15 electrons with spin and two valleys in a two-dimensional parabolic dot

N = 15 electrons with spin and two valleys have H = Σ½(pᵢ² + rᵢ²) + ΣV(rᵢⱼ) on ℝ², in oscillator units, with V = 1/r for each of 105 pair distances r. E is the ground-state energy.

Bounds are rounded outwards (lower ones down, upper ones up), and the constants in the tangent and Onsager bounds in the safe direction; a tiny safety margin can shift even round values. Gaps come from the printed numbers.

Filling shells gives 4 × 1 + 8 × 2 + 3 × 3 = 29 for V = 0, of which 28 is internal. Keeping fractions x of the internal kinetic energy and y of the trap leaves 28√(xy).

Tangent: convexity in r² gives 1/r ≥ 3/(2 × 2.75) − r²/(2 × 2.75³). Over 105 pairs that uses 15 × 1/2.75³ ≤ 0.72127 of the trap, so E ≥ 1 + 28√0.27873 + 157.5/2.75, at least 73.05.

Pairs: give them 0.8 of the kinetic energy and 0.95 of the trap, as 1.6p²/15 + 0.95r²/30 + 1/r each. Its levels are certified to be at least 0.6974 if even and 0.7156 if odd, and the Young diagram [4³,3] allows the most even pairs, (105 + 0)/2 = 52.5. So E ≥ 1 + 28√(0.2 × 0.05) + 52.5 × 0.6974 + 52.5 × 0.7156 ≥ 77.98. Giving them everything, as Hall and Post do, yields 78.06, which is better.

Onsager: centre a countercharge 15 on the centre of mass, ρ = 0, with surface density ∝ √(3.65² − ρ²). In the plane its potential is at least 11.25π(1 − ρ²/26.645)/3.65, and its self-energy is 67.5π/3.65. Spreading each electron on a sphere of radius 3.65/√45 costs at most √45/3.65. As field energy is positive, ΣV + 0.72682 × ½Σρᵢ² ≥ 1 × (87.146 − 27.568) up to rounding, so E ≥ 1 + 28√0.27318 + 59.578, at least 75.21.

From above, average the C(12, 3) determinants of least quanta at internal frequency Ω. By relative quanta q, with 1/r in units of √(πΩ/2):
q | pairs | ⟨1/r⟩ | product
0 | 3015/88 | 1 | 34.261
1 | 1005/22 | 1/2 | 22.841
2 | 180/11 | 1/2 | 8.182
3 | 90/11 | 3/8 | 3.068
4 | 45/88 | 3/8 | 0.192
The sum is 68.544, so the energy is 1 + 14(Ω + 1/Ω) + 85.907√Ω, and Ω = 0.42 gives E ≤ 95.89.

Relative to the shift 95.89 − 29, the gaps are 34% for the tangent, 27% for pairs and 31% for Onsager, so 78.06 ≤ E ≤ 95.89.

For other N:
N | free | tangent point | tangent bound | radius | Onsager | Ω | upper
7 | 10 | 2.25 | 20.58 | 3.05 | 19.01 | 0.49 | 26.63
14 | 26 | 2.7 | 64.98 | 3.55 | 66.30 | 0.42 | 85.29
16 | 32 | 2.8 | 81.42 | 3.7 | 84.53 | 0.41 | 106.93
30 | 80 | 3.4 | 231.34 | 4.45 | 258.10 | 0.37 | 306.76